A one-dimensional cluster A₂BC with contact forces

The real line holds two bosons A of mass 4, one particle B of mass 3 and one particle C of mass 4. H = Σpᵢ²/2mᵢ + Σgᵢⱼδ(xᵢ − xⱼ) over six pairs (ħ = 1), where g(AA) = −3, g(AB) = −1, g(AC) = −1 and g(BC) = −2. Is A₂BC stable, and where is the bottom E of its spectrum?

Decimal bounds, including those on the margin of stability, are rounded outwards (lower ones down, upper ones up). Percentages come from the printed bounds.

A pair of reduced mass μ has the cusp exp(−κ|x|), with κ = −μg: κ(AA) = 3 × 2 = 6, κ(AB) = 1 × 12/7 = 12/7, κ(AC) = 1 × 2 = 2 and κ(BC) = 2 × 12/7 = 24/7. So A₂ is bound at −½ × 6 × 3 = −9, AB is bound at −½ × 12/7 × 1 = −6/7, AC is bound at −½ × 2 × 1 = −1 and BC is bound at −½ × 24/7 × 2 = −24/7.

Hall–Post: the internal kinetic energy is the sum of the pairs' relative ones with weights (mᵢ + mⱼ)/15, and each weight divides that pair's energy. That gives E ≥ −9/(8/15) − 2 × (6/7)/(7/15) − 2 × 1/(8/15) − (24/7)/(7/15) = −12405/392 ≥ −31.6455.

Barta: E is at least the least Hψ/ψ of any positive ψ. The product ψ of the six cusps cancels every δ, and decays in each gap at the rate a = Σκ of the pairs spanning it. With vᵢ = −∂ᵢ ln ψ/mᵢ, the six orderings up to reflection have
ordering | a | v | Hψ/ψ = −Σ½mv² | probability, rounded to sum to 1
AABC | 68/7, 52/7, 52/7 | −17/7, 4/7, 0, 13/7 | −578/49 − 32/49 − 338/49 = −948/49 | 0.2225
AACB | 68/7, 52/7, 48/7 | −17/7, 4/7, 1/7, 16/7 | −578/49 − 32/49 − 2/49 − 384/49 = −996/49 | 0.2411
ABAC | 68/7, 92/7, 52/7 | −17/7, −8/7, 10/7, 13/7 | −578/49 − 96/49 − 200/49 − 338/49 = −1212/49 | 0.1258
ABCA | 68/7, 92/7, 68/7 | −17/7, −8/7, 6/7, 17/7 | −578/49 − 96/49 − 72/49 − 578/49 = −1324/49 | 0.0962
ACAB | 68/7, 92/7, 48/7 | −17/7, −6/7, 11/7, 16/7 | −578/49 − 72/49 − 242/49 − 384/49 = −1276/49 | 0.1362
BAAC | 48/7, 92/7, 52/7 | −16/7, −11/7, 10/7, 13/7 | −384/49 − 242/49 − 200/49 − 338/49 = −1164/49 | 0.1782
The least value, in ABCA, proves E ≥ −1324/49 ≥ −27.0205. The probabilities go as 1/Πa, and averaging with their unrounded values gives E ≤ −22.6963.

The v need not be a gradient. Squaring ∂ᵢ + mᵢvᵢ proves E ≥ −max Σ½mv² whenever the separation speeds of two neighbours, before and after their exchange, add up to at least −2g: 6 for AA, 2 for AB, 2 for AC and 4 for BC. The optimum rounds to this, with v reversed and negated in mirror images.
ordering | v | Σ½mv²
AABC | −2.62, 0.38, 0.19, 2.1 | 22.89175
AACB | −2.59, 0.41, 0.34, 2.43 | 22.84095
ABAC | −2.38, −0.98, 1.21, 1.9 | 22.9176
ABCA | −2.22, −1.12, 0.88, 2.19 | 22.8794
ACAB | −2.31, −0.72, 1.35, 2.25 | 22.94775
BAAC | −2.19, −1.59, 1.41, 1.82 | 22.85135
In AACB, for instance, AA has 2 × 3 = 6, AC has −0.07 + 2.07 = 2 with ACAB and CB has 2.09 + 1.91 = 4 with AABC. Hence E ≥ −22.94775.

For an upper bound, let the rate in a gap depend freely on the two groups that it separates: a = 9.8 for A–ABC, 6.9 for B–A₂C, 7.7 for C–A₂B, 8.2 for A₂–BC and 12.9 for AB–AC.
ordering | probability | v | Σ½mv² | contacts Σga
AABC | 0.2056 | −2.45, 0.4, 1/6, 1.925 | 19.78 | −29.4 − 8.2 − 15.4 = −53
AACB | 0.2295 | −2.45, 0.4, 0.325, 2.3 | 20.47 | −29.4 − 8.2 − 13.8 = −51.4
ABAC | 0.1307 | −2.45, −31/30, 1.3, 1.925 | 24.40 | −9.8 − 12.9 − 7.7 = −30.4
ABCA | 0.1027 | −2.45, −31/30, 0.775, 2.45 | 26.81 | −9.8 − 25.8 − 9.8 = −45.4
ACAB | 0.1459 | −2.45, −0.775, 1.5, 2.3 | 25.64 | −9.8 − 12.9 − 6.9 = −29.6
BAAC | 0.1856 | −2.3, −1.5, 1.3, 1.925 | 23.23 | −6.9 − 38.7 − 7.7 = −53.3
The unrounded entries give E ≤ −22.7821, and sums of 3, 8 and 24 such functions, with identical particles told apart and then symmetrized, give −22.7967, −22.8244 and −22.8321 (1.1 s).

Against E ≤ −22.8321, relative gaps are 39% for Hall–Post, 18% for Barta and 0.23% for the unrounded v, whose bound is −22.8836 (20 ms). Uncertified, the optimum's multipliers (and the trial state) give probability 0.214 (0.221) to AACB, 0.187 (0.197) to AABC and 0.195 (0.192) to BAAC, the trial state's three likeliest orderings, while ⟨δ⟩ is 6.69 (6.67) for AA, 3.99 (3.98) for AB, 4.30 (4.32) for AC and 4.56 (4.54) for BC.

The same bound on the fragments gives thresholds of at least −12.8790 for B + A₂C, −87/7 for A₂ + BC, at least −12.3215 for C + A₂B, at least −6.6951 for A + ABC and −13/7 for AB + AC. So A₂BC is stable, by at least 9.9531, or about 44% of |E|.